Closing an energy window from both sides: the valence electrons of MgAs at 2.31 Å

MgAs, with its nuclei 2.31 Å apart along z. We keep 7 electrons in 8 localized ROHF/def2-TZVP orbitals of the quartet, and freeze the other 38. Filled in the mean field: 1 = sp(As), 2 = σ(Mg–As). Half filled: 3 = px(As), 4 = py(As), 5 = sp(Mg). Empty: 6 = px(Mg), 7 = py(Mg), 8 = σ*(Mg–As).

H = Σ h_pq E_pq + ½ Σ (pq|rs)(E_pq E_rs − δ_qr E_ps), where E_pq = a_p†a_q + b_p†b_q, and a and b annihilate up and down electrons. Our bounds are for this finite model, defined by these rounded integrals, with h_pq = h_qp, (pq|rs) = (qp|rs) = (rs|pq) and all others zero. Repulsion integrals under 12 were replaced by their mean field. All energies are in millihartree.
h11 = −2376, h22 = −2442, h33 = −2123, h44 = −2123, h55 = −1325, h66 = −1321, h77 = −1321, h88 = −1487, h12 = −250, h15 = −53, h18 = 128, h25 = 219, h28 = 214, h36 = 146, h47 = 146, h58 = −250
(11|11) = 463, (11|22) = 298, (11|33) = 352, (11|44) = 352, (11|55) = 160, (11|66) = 180, (11|77) = 180, (11|88) = 238, (22|22) = 461, (22|33) = 345, (22|44) = 345, (22|55) = 221, (22|66) = 238, (22|77) = 238, (22|88) = 304, (33|33) = 369, (33|44) = 328, (33|55) = 175, (33|66) = 203, (33|77) = 193, (33|88) = 253, (44|44) = 369, (44|55) = 175, (44|66) = 193, (44|77) = 203, (44|88) = 253, (55|55) = 289, (55|66) = 240, (55|77) = 240, (55|88) = 218, (66|66) = 251, (66|77) = 224, (66|88) = 219, (77|77) = 251, (77|88) = 219, (88|88) = 246
(12|12) = 12, (13|13) = 52, (14|14) = 52, (15|15) = 13, (16|16) = 12, (17|17) = 12, (18|18) = 18, (23|23) = 46, (24|24) = 46, (25|25) = 23, (26|26) = 12, (27|27) = 12, (28|28) = 41, (34|34) = 21, (36|36) = 21, (38|38) = 12, (47|47) = 21, (48|48) = 12, (56|56) = 38, (57|57) = 38, (58|58) = 29, (67|67) = 14, (68|68) = 18, (78|78) = 18
(11|12) = 21, (11|15) = 45, (11|25) = −43, (11|28) = −52, (11|36) = −57, (11|47) = −57, (11|58) = 47, (22|12) = 22, (22|18) = −44, (22|25) = −58, (22|28) = −36, (22|36) = −16, (22|47) = −16, (22|58) = 48, (33|12) = 30, (33|15) = 15, (33|18) = −21, (33|25) = −44, (33|28) = −41, (33|36) = −43, (33|47) = −35, (33|58) = 43, (44|12) = 30, (44|15) = 15, (44|18) = −21, (44|25) = −44, (44|28) = −41, (44|36) = −35, (44|47) = −43, (44|58) = 43, (55|15) = −22, (55|18) = −15, (55|25) = 20, (55|36) = 15, (55|47) = 15, (55|58) = −28, (66|15) = −15, (66|18) = −20, (66|28) = 16, (66|36) = 15, (77|15) = −15, (77|18) = −20, (77|28) = 16, (77|47) = 15, (88|18) = −23, (88|25) = −18, (88|58) = 18
(12|28) = −16, (13|16) = −22, (13|23) = 28, (14|17) = −22, (14|24) = 28, (16|23) = −15, (17|24) = −15, (23|56) = 12, (23|68) = 19, (24|57) = 12, (24|78) = 19, (25|28) = 21, (25|36) = 13, (25|47) = 13, (25|58) = −17, (26|56) = 16, (27|57) = 16, (28|36) = 21, (28|47) = 21, (36|47) = 16, (56|68) = 12, (57|78) = 12

We want a narrow window on the energy E of the lowest quartet. Is the lower bound or the trial state more at fault? The variational 2-RDM (two-electron reduced density matrix) lower bound, or bootstrap, is a semidefinite program. Its unknowns are the one- and two-body moments (expectation values), and it minimizes ⟨H⟩ under conditions that the true state meets. The moments that it finds, the minimizer, need not be those of any state. They can be taken real, and averaged over spin rotations and the changes of orbitals' signs that leave H unchanged. For an open shell, averaging over rotations makes the program smaller but the bound weaker. We start with the sum rules ⟨N⟩ = 7, ⟨E_pq N⟩ = 7⟨E_pq⟩ and ⟨S²⟩ = 15/4, and with ⟨O†O⟩ ≥ 0 for every O that removes two electrons (the P condition), adds two (Q) or moves one (G). At each step we try further conditions, going on to larger ones, up to a limit, if none gains much. We shortlist them by their results, and from that list keep the cheapest that gains at least half as much as the best. We then try some larger trial states, and take the smallest that would gain more than that condition did. As if full CI were out of reach, we allow at most 1142 coefficients.

For orbital 1, say, α1 = a1†a1, β1 = b1†b1, α1′ = 1 − α1, n1 = E11, m1 = 2 − n1, q1 = n1 − 1, S1 is its spin, and z1, s1 and d1 project on zero, single and double occupation. A configuration lists the number of electrons in each orbital. The upper bound comes from a cheap configuration-interaction (CI) trial state, here CI in the configurations 22111000, 20111002, 21011101, 21101011, 21111001, 11211100, 11121010, 02211100 and 02121010, at −9146.737. Its main configurations, with their weights rounded down, are 22111000 99.1%, 21111001 0.19%, 20111002 0.12%, 21011101 0.11%, 21101011 0.11%, 11211100 0.09%. We start from the minimizer's likeliest configuration, and add others, now and later, in order of their gains in perturbation theory. Numbers are computed in floating point unless they are called proved. Proved bounds are rounded outwards. Unproved energies and gains can be off by 1 in their last digit, as we round them so that they add up. Working uses the printed numbers, an expectation value given without working uses the unrounded moments, and a 0 may be a small number rounded.

Step 1. P, Q and G give −9162.525, which leaves a gap of 15.788. We show a few of the moments, rounded, in units of 10⁻⁴. We mostly pick ones that differ a lot from the trial state's, or that a test below depends on.
moment | meaning | trial state | minimizer
d8 | σ*(Mg–As) doubly occupied | 13 | 96
m2 | holes in σ(Mg–As) | 87 | 562
s5 | sp(Mg) singly occupied | 10000 | 9649
S1·S4 | spin correlation of sp(As) and py(As) | 1 | 64
S2·S4 | spin correlation of σ(Mg–As) and py(As) | 7 | 79
S3·S8 | spin correlation of px(As) and σ*(Mg–As) | 3 | 39
E21 | an electron from sp(As) to σ(Mg–As) | −5 | 307
Against the trial state, the minimizer changes the terms of H that move no electrons by +38.58. Among the others, it saves most on moving an electron from sp(As) to σ(Mg–As) (−9.63), then an electron from σ(Mg–As) to σ*(Mg–As) (−3.71), then an electron from sp(Mg) to σ*(Mg–As) (−3.42).

Erdahl's T1 condition is ⟨O†O + OO†⟩ ≥ 0 for any sum O of products of three annihilators. The three-body terms cancel. T2 is like T1, but for products of a creator followed by two annihilators. The negative eigenvalues of the whole T1 matrix, over spin orbitals, add up to −3012 in those units, with most weight on products of the orbitals 336 (6%), 447 (6%), 128 (5%) and 356 (3%). Those of T2 add up to −13698, led by 8†58 (2%), 8†28 (2%), 6†28 (1%) and 7†28 (1%).

To find the numbered tests, we scan thousands of simple inequalities at the minimizer, and pick a few that it breaks, favouring short ones with a large estimated gain.

(1) The spin of px(As) can couple to σ*(Mg–As) only while that holds one electron, and S3·S8 is −¾ in a singlet and ¼ in a triplet. So S3·S8 ≤ ¼ s8.
⟨¼ s8 − S3·S8⟩ = ¼(39) − 39 = −29.25, which is impossible. The trial state gives 7.9. Mixing in 29.25/37.15 ≈ 79% of the trial state would repair it, so alone it can close at most that much of the gap.

(2) While py(As) holds one electron, the other orbitals have spin 1 or 2, to make 3/2 in all. Then S4·S = ½(S² + S4² − (S − S4)²) is 5/4 or −¾. So S4·S ≤ (5/4) s4.
⟨S4·S⟩ = ⟨¾ s4 + S1·S4 + S2·S4 + S3·S4 + S4·S5 + S4·S6 + S4·S7 + S4·S8⟩ = ¾(9871) + 64 + 79 + 2463 + 2412 + 15 + (−42) + 39 ≈ 12433
⟨(5/4) s4 − S4·S⟩ = (5/4)(9871) − 12433 ≈ −94, which is impossible. The trial state gives 0.1.

Braces limit O to some orbitals. Doublet or quartet limits O to that spin. We can ask that a few orbitals have a positive reduced density matrix, with only the electron numbers and spins that the other orbitals can complete. Its higher moments are new unknowns, shared with any other condition on those orbitals.
A condition's cost is its number of Lagrange multipliers: one for an equation or inequality, and r(r + 1)/2 for each spin block with r rows, which makes 6304 for P, Q and G. Its least eigenvalue is that of its matrix at the current minimizer, in the moments' units, with a row for each distinct product of operators. Its gain is the rise in the bound when we add it and solve again. A density matrix has a row for each allowed state. Higher moments are chosen to make the least eigenvalue as large as possible, even where kept conditions share them.
To search for good orbitals for a type of condition, we estimate the gains of many choices, solve with up to three of the most promising, and list the best. Other candidates may just take the orbitals of a numbered test. In all we solve with 11 conditions, and list 8.
condition | cost | least eigenvalue | gain
(2) alone | 1 | – | 0.089
(1) alone | 1 | – | 0.068
(2) for every choice of orbitals | 8 | – | 0.244
density matrix of {3,8} | 15 | −15 | 0.068
density matrix of {2,5,8} | 104 | −4.5 | 0.826
T1 on {1,3,5,6} | 220 | −53 | 0.162
quartet T2 on {1,2,5,8} | 300 | −52 | 0.547
T2 on {2,5,8} | 423 | −50 | 0.251
We keep the density matrix of {2,5,8}, and the gap falls to 14.962.

We can also lower the upper bound. The trial state has 24 coefficients, one for each spin-adapted configuration, and we try some with more.
trial state | coefficients | fall in energy
CISD (up to two electrons moved from 22111000) | 316 | 5.209
CI with at most three singly occupied orbitals | 560 | 0.547
multireference CISD (up to two electrons moved from 22111000 or 21111001) | 649 | 5.530
multireference CISD (up to two electrons moved from 22111000, 21111001 or 20111002) | 694 | 5.536
We move to CISD (up to two electrons moved from 22111000), at −9151.946, and the gap falls to 9.753.

Step 2.
moment | meaning | trial state | minimizer
d6 | px(Mg) doubly occupied | 21 | 86
m1 | holes in sp(As) | 81 | 375
m2 | holes in σ(Mg–As) | 207 | 516
q4n7 | excess electrons in py(As) times electrons in py(Mg) | 3 | −91
E21 | an electron from sp(As) to σ(Mg–As) | 65 | 285

The negative eigenvalues of T1 add up to −2634, led by 336 (7%), 447 (7%), 128 (4%) and 346 (3%). Those of T2 add up to −11696, led by 6†36 (1%), 7†47 (1%), 1†12 (1%) and 1†34 (1%).

(3) Let T = S3 + S6, the spin of px(As) and px(Mg), and R = S − T. They must couple to spin 3/2, so T·S = ½(S² + T² − R²) is 0 if T² = 0, and otherwise has these ranges: T² = ¾, −¾ to 5/4; T² = 2, −3/2 to 5/2. So 5 T² − 3 T·S ≥ 0.
⟨T²⟩ = ⟨¾ s3 + ¾ s6 + 2 S3·S6⟩ = ¾(9883) + ¾(108) + 2(−46) ≈ 7401
⟨T·R⟩ = ⟨S1·S3 + S2·S3 + S3·S4 + S3·S5 + S3·S7 + S3·S8 + S1·S6 + S2·S6 + S4·S6 + S5·S6 + S6·S7 + S6·S8⟩ = 59 + 69 + 2464 + 2414 + 17 + 37 + (−24) + (−4) + 17 + 9 + 17 + 6 = 5081
With T·S = T² + T·R, ⟨5 T² − 3 T·S⟩ = ⟨2 T² − 3 T·R⟩ = 2(7401) − 3(5081) = −441, which is impossible. The trial state gives 46.

(4) This tests the amplitude for moving two electrons from sp(As) to py(As) and py(Mg) with the T1 operators u = a4b4a7 and v = a1b1a4, writing (u,v) for ⟨u†v + vu†⟩.
(u,u) = ⟨α4β4α7 + α4′β4′α7′⟩ = ⟨½ − ½ q4 − ½ s4 + ½ q4n7⟩ = 5000 − ½(83) − ½(9883) + ½(−91) = −28.5, which is already impossible
(v,v) = ⟨α1β1α4 + α1′β1′α4′⟩ = ⟨½ − ½ m1 + ½ q4 + z1 − ½ m1q4⟩ = 5000 − ½(375) + ½(83) + 87 − ½(60) = 4911
(u,v) = ⟨−a7†b4†b1a1⟩ = ⟨−½ E41E71⟩ = −½(531) = −265.5
For O = 17u + v, (O,O) = 289(−28.5) + 4911 + 34(−265.5) = −12352.5, which is impossible. The trial state gives 10094.

T2′ extends T2 by letting each of its two squares add its own single annihilators, on any of the same orbitals, to O. Three sets in braces give the orbitals for each of O's three factors.
We solve with 13 conditions, and list 9.
condition | cost | least eigenvalue | gain
(3) alone | 1 | – | 0.199
T1 on {4}{1,4}{1,7} | 16 | −42 | 0.066
(3) for every choice of orbitals | 28 | – | 0.360
T1 on {1,4,7} | 37 | −46 | 0.075
T2′ on {1,5,8}†{3,4}{3,4} | 259 | −21 | 0.080
quartet T2 on {1,2,5,8} | 300 | −23 | 0.197
T2 on {1,2,5} | 423 | −27 | 0.125
T1 on {1,2,4,5,7} | 875 | −104 | 0.640
density matrix of {1,2,3,6} | 878 | −1.6 | 1.269
We keep T1 on {1,2,4,5,7}, and the gap falls to 9.113.

trial state | coefficients | fall in energy
the same CI with 21001111, 20110201 and 20110021 added | 322 | 0.108
the same CI with 21001111, 20110201, 20110021, 01211101, 01121011, 20011102, 20101012 and 21002110 added | 333 | 0.212
multireference CISD (up to two electrons moved from 22111000 or 21111001) | 649 | 0.321
multireference CISD (up to two electrons moved from 22111000, 21111001 or 20111002) | 694 | 0.327
The condition gained more, so the trial state stays.

Step 3.
moment | meaning | trial state | minimizer
m1 | holes in sp(As) | 81 | 330
m2 | holes in σ(Mg–As) | 207 | 473
S4·S7 | spin correlation of py(As) and py(Mg) | 0 | −59
S4·S8 | spin correlation of py(As) and σ*(Mg–As) | 6 | 44
E21 | an electron from sp(As) to σ(Mg–As) | 65 | 252
Against the trial state, the minimizer changes the terms of H that move no electrons by +25.02. Among the others, it saves most on moving an electron from sp(As) to σ(Mg–As) (−5.87), then an electron from σ(Mg–As) to σ*(Mg–As) (−2.31), then an electron from sp(Mg) to σ*(Mg–As) (−2.19).

The negative eigenvalues of T1 add up to −2077, led by 336 (7%), 346 (6%), 128 (5%) and 347 (4%). Those of T2 add up to −9825, led by 6†28 (1%), 7†47 (1%), 1†12 (1%) and 1†33 (1%).

(5) The spin of py(As) can couple to σ*(Mg–As) only while that holds one electron. So S4·S8 ≤ ¼ s8.
⟨¼ s8 − S4·S8⟩ = ¼(126) − 44 = −12.5, which is impossible. The trial state gives 11.8.

(6) Let T = S4 + S7, the spin of py(As) and py(Mg), and R = S − T. They must couple to spin 3/2, so T·S = ½(S² + T² − R²) is 0 if T² = 0, and otherwise has these ranges: T² = ¾, −¾ to 5/4; T² = 2, −3/2 to 5/2. So 5 T² − 3 T·S ≥ 0.
⟨T²⟩ = ⟨¾ s4 + ¾ s7 + 2 S4·S7⟩ = ¾(9836) + ¾(97) + 2(−59) ≈ 7332
⟨T·R⟩ = ⟨S1·S4 + S2·S4 + S3·S4 + S4·S5 + S4·S6 + S4·S8 + S1·S7 + S2·S7 + S3·S7 + S5·S7 + S6·S7 + S7·S8⟩ = 48 + 59 + 2462 + 2421 + 38 + 44 + (−21) + (−1) + 31 + 4 + 19 + 0 = 5104
With T·S = T² + T·R, ⟨5 T² − 3 T·S⟩ = ⟨2 T² − 3 T·R⟩ = 2(7332) − 3(5104) = −648, which is impossible. The trial state gives 46.

We solve with 11 conditions, and list 8.
condition | cost | least eigenvalue | gain
(6) alone | 1 | – | 0.508
density matrix of {4,8} | 15 | −6.3 | 0.039
T2 on {1,2} | 39 | −3.6 | 0.004
(5) for every choice of orbitals | 56 | – | 0.078
T1 on {3,4,6,7} | 220 | −47 | 0.187
T2′ on {1,2}†{1,2}{3,6} | 336 | −23 | 0.153
density matrix of {1,2,3,6} | 878 | −1.3 | 1.133
quartet T2 on {1,2,4}†{1,4,5,7,8}{2,4,5,7,8} | 1035 | −16 | 0.110
We keep the density matrix of {1,2,3,6}, and the gap falls to 7.980.

trial state | coefficients | fall in energy
the same CI with 21001111, 20110201 and 20110021 added | 322 | 0.108
multireference CISD (up to two electrons moved from 22111000 or 21111001) | 649 | 0.321
multireference CISD (up to two electrons moved from 22111000, 21111001 or 20111002) | 694 | 0.327
CISDT (up to three electrons moved from 22111000) | 888 | 0.452
The condition gained more, so the trial state stays.

Step 4.
moment | meaning | trial state | minimizer
m1 | holes in sp(As) | 81 | 289
m2 | holes in σ(Mg–As) | 207 | 420
S2·S3 | spin correlation of σ(Mg–As) and px(As) | 23 | 47
S3·S8 | spin correlation of px(As) and σ*(Mg–As) | 6 | 35
E21 | an electron from sp(As) to σ(Mg–As) | 65 | 220

The negative eigenvalues of T1 add up to −1572, led by 346 (6%), 347 (4%), 336 (4%) and 128 (4%). Those of T2 add up to −8211, led by 6†28 (1%), 7†48 (1%), 5†28 (1%) and 7†47 (1%).

(7) While px(As) holds one electron, the other orbitals have spin 1 or 2, to make 3/2 in all. Then S3·S = ½(S² + S3² − (S − S3)²) is 5/4 or −¾. So S3·S ≤ (5/4) s3.
⟨S3·S⟩ = ⟨¾ s3 + S1·S3 + S2·S3 + S3·S4 + S3·S5 + S3·S6 + S3·S7 + S3·S8⟩ = ¾(9899) + 28 + 47 + 2470 + 2418 + (−32) + 30 + 35 ≈ 12420
⟨(5/4) s3 − S3·S⟩ = (5/4)(9899) − 12420 ≈ −46, which is impossible. The trial state gives 0.3.

We solve with 11 conditions, and list 7.
condition | cost | least eigenvalue | gain
(6) alone | 1 | – | 0.407
(7) alone | 1 | – | 0.045
(7) for every choice of orbitals | 8 | – | 0.073
T2 on {3,4,7} | 423 | −39 | 0.080
T1 on {1,3,4,6,7} | 875 | −40 | 0.193
density matrix of {3,4,6,7} | 878 | −1.6 | 0.851
quartet T2 on {1,4,5,7,8}†{1,4,7,8}{2,4,7,8} | 1275 | −18 | 0.101
We keep the density matrix of {3,4,6,7}, and the gap falls to 7.129.

trial state | coefficients | fall in energy
the same CI with 21001111, 20110201 and 20110021 added | 322 | 0.108
the same CI with 21001111, 20110201, 20110021, 01211101, 01121011, 20011102, 20101012 and 21002110 added | 333 | 0.212
multireference CISD (up to two electrons moved from 22111000, 21111001 or 20111002) | 694 | 0.327
CISDT (up to three electrons moved from 22111000) | 888 | 0.452
The condition gained more, so the trial state stays.

Step 5.
moment | meaning | trial state | minimizer
m1 | holes in sp(As) | 81 | 265
m2 | holes in σ(Mg–As) | 207 | 398
z1 | sp(As) empty | 19 | 61
S1·S4 | spin correlation of sp(As) and py(As) | 5 | 42
E21 | an electron from sp(As) to σ(Mg–As) | 65 | 199
Against the trial state, the minimizer changes the terms of H that move no electrons by +18.76. Among the others, it saves most on moving an electron from sp(As) to σ(Mg–As) (−4.39), then an electron from σ(Mg–As) to σ*(Mg–As) (−2.05), then an electron from sp(Mg) to σ*(Mg–As) (−1.58).

The negative eigenvalues of T1 add up to −1152, led by 336 (5%), 248 (4%), 245 (3%) and 128 (3%). Those of T2 add up to −5797, led by 6†28 (2%), 5†23 (2%), 5†28 (2%) and 5†35 (1%).

(8) The spin of py(As) can couple to sp(As) only while that holds one electron. So S1·S4 ≤ ¼ s1.
⟨¼ s1 − S1·S4⟩ = ¼(143) − 42 = −6.25, which is impossible. The trial state gives 5.6. So alone it can close at most 6.25/11.85 ≈ 53% of the gap.

We solve with 10 conditions, and list 7.
condition | cost | least eigenvalue | gain
(6) alone | 1 | – | 0.148
(8) alone | 1 | – | 0.014
(8) for every choice of orbitals | 56 | – | 0.056
T2 on {4,5,8} | 423 | −13 | 0.018
density matrix of {1,2,5,8} | 878 | −1.1 | 1.369
T2′ on {1,2,5,8}†{2,8}{1,2,5,8} | 1806 | −35 | 0.209
quartet T2 on {1,2,4,5,7,8}†{1,5,7,8}{2,5,7,8} | 1830 | −11 | 0.086
We keep the density matrix of {1,2,5,8}, and the gap falls to 5.760.

trial state | coefficients | fall in energy
the same CI with 21001111, 20110201 and 20110021 added | 322 | 0.108
multireference CISD (up to two electrons moved from 22111000 or 21111001) | 649 | 0.321
multireference CISD (up to two electrons moved from 22111000, 21111001 or 20111002) | 694 | 0.327
CISDT (up to three electrons moved from 22111000) | 888 | 0.452
The condition gained more, so the trial state stays.

We stop here, at our limit of five steps.

These five additions cost 3613. Leaving out each addition in turn would lose 0.000, 0.379, 1.053, 0.747 and 1.369. So the density matrix of {2,5,8} could now be dropped. For comparison, with the last trial state, P, Q and G would leave 6.706 with all of T1 at a cost of 15792, or 1.550 with all of T2′ at a cost of 164856.

For the member of the multiplet with Sz = S, which S₊ annihilates, instead of the average over rotations, P, Q and G alone would cost 18200 and leave an energy gap of 1.763.

For the conditions that we kept, the Lagrange multipliers write H as a constant plus terms with nonnegative expectation values (a sum-of-squares certificate, too long to print). Rounding them and the trial state, checking in exact arithmetic and rounding the result outwards proves −9157.707 ≤ E ≤ −9151.946.
Evaluating the certificate in the trial state shows where the remaining gap is, rounded so as to add up: 0.585 in P, 0.347 in Q, 3.287 in G, 0.012 in the density matrix of {2,5,8}, 0.325 in T1 on {1,2,4,5,7}, 0.434 in the density matrix of {1,2,3,6}, 0.313 in the density matrix of {3,4,6,7} and 0.457 in the density matrix of {1,2,5,8}. Full CI, which is affordable here, gives −9152.429, so 0.483 of the gap is the trial state's own error.